The monomer–dimer gas on the hexagonal close-packed lattice

The infinite hexagonal close-packed lattice has sites A and B in each cell (r₁,r₂,r₃). The bonds are A–A(1,0,0), A–A(0,1,0), A–A(1,−1,0), A–B, A–B(1,0,0), A–B(0,1,0), A–B(0,0,−1), A–B(1,0,−1), A–B(0,1,−1), B–B(1,0,0), B–B(0,1,0), B–B(1,−1,0) and their translates, where a bare letter means cell 0. Dimers cover bonds, no two sharing a site, with activity z = 1. Bound the pressure p = lim (ln Z)/N per site.

Bounds are rounded outwards (lower ones down, upper ones up), and the gaps between them come from the printed numbers.

By Heilmann–Lieb the matching polynomial's roots are real, with squares x ≤ 4(12 − 1) = 44. So p is the mean of g(x) = ½ ln(1 + x), whose derivatives alternate in sign. By Godsil, ⟨xᵏ⟩ counts closed walks of length 2k on the tree of self-avoiding paths.

From any site, the paths of 1, 2, … steps number 12, 132, 1404, 14700, and the closed walks of 2, 4, … steps 12, 12² + 12×11 = 276, 12³ + 2×12×132 + 12×11² + 1404 = 7752, then 240252 and 7895352.
With 16 rings of 3 bonds per cell, the mean first departs from that on the tree of all non-reversing paths at k = 3: 7800 − 6×16/2 = 7752.

For k = 0, 1, …, the moments mₖ = ⟨xᵏ⟩ begin 1, 12, 276, 7752, 240252, 7895352, 269739216, 9473398464. The means of (44 − x)xᵏ begin 32, 252, 4392, 100836, 2675736, 77656272.

A Gauss, Radau or Lobatto rule replaces the spectrum by a few weighted nodes with the same moments up to order K, fixing none, one or both ends of x's range as nodes. The others are the roots of a polynomial that is orthogonal under the weight which vanishes at those ends. The rule integrates a Hermite interpolant of g, whose remainder has one sign, so rules with a node at 0 give lower bounds and the others upper bounds.
K = 1: Lobatto gives (8/11) g(0) + (3/11) g(44), so p ≥ 0.519.
   Gauss gives g(12), so p ≤ 1.283.
K = 2: Radau gives (11/23) g(0) + (12/23) g(23), so p ≥ 0.829.
   Radau gives (256/289) g(63/8) + (33/289) g(44) ≈ 0.9670 + 0.2173, so p ≤ 1.185.
K = 3: Lobatto gives (535/1342) g(0) + 0.54416 g(122/7) + (39/682) g(44) ≈ 0 + 0.7928 + 0.1088, so p ≥ 0.901.
   Gauss, from the roots of 11x² − 370x + 1404, gives 0.6934 g(4.360) + 0.3066 g(29.28) ≈ 0.582 + 0.523, so p ≤ 1.105.
K = 4: Radau, from the roots of 39x² − 1721x + 14389, gives 0.3128 g(0) + 0.48923 g(11.207) + 0.19796 g(32.921) ≈ 0 + 0.6120 + 0.3488, so p ≥ 0.960.
   Radau, from the roots of 535x² − 14722x + 42507, gives 0.61347 g(3.278) + 0.35516 g(24.24) + 0.031366 g(44) ≈ 0.446 + 0.573 + 0.060, so p ≤ 1.079.
K = 5: Lobatto, from the roots of 4723x² − 178560x + 1222171, gives 0.2763 g(0) + 0.46035 g(8.9754) + 0.2453 g(28.83) + 0.01808 g(44) ≈ 0 + 0.5294 + 0.4165 + 0.0344, so p ≥ 0.980.
   Gauss, from the roots of 4501x³ − 245540x² + 3238821x − 5988564, gives 0.5104 g(2.202) + 0.3526 g(17.18) + 0.1370 g(35.17) ≈ 0.2970 + 0.5113 + 0.2458, so p ≤ 1.055.

Gaps are relative to the last row's midpoint, p ≈ 1.02.
K | p ≥ | p ≤ | gap/p
6 | 0.998 | 1.045 | 4.6%
7 | 1.005 | 1.036 | 3.0%
These rules and 7 exact moments took 1 s. The Mayer series begins 6 − 69 + 1292 − 60063/2 ≈ −28803, with growing terms. At K = 6, knowing only x ≤ 88 gives p ≤ 1.051, and having no ceiling p ≤ 1.055, which multiply the gap by 1.1 and 1.2.

The covered share of the sites is ρ = ⟨zx/(1 + zx)⟩. Its derivatives in x alternate too, and the rules without the top node are Padé approximants. These are the first few.
ρ ≤ 12z/(1 + 12z) ≤ 0.9231
ρ ≥ 12z/(1 + 23z) = 0.5000
ρ ≤ (132z + 1404z²)/(11 + 370z + 1404z²) ≤ 0.8606
ρ ≥ (468z + 9888z²)/(39 + 1721z + 14389z²) ≥ 0.6412
ρ ≤ (54012z + 1704204z² + 5988564z³)/(4501 + 245540z + 3238821z² + 5988564z³) ≤ 0.8174
K = 7 gives 0.711 ≤ ρ ≤ 0.791. The Bethe approximation, which ignores rings, gives p ≈ 1.0234, and that is not excluded by the bounds. As z → ∞, the upper rule for ½⟨ln x⟩ puts the entropy of close-packed dimers at most 0.9033 per site, where the Brègman–Kahn–Lovász bound ln(12!)/24 is 0.8329.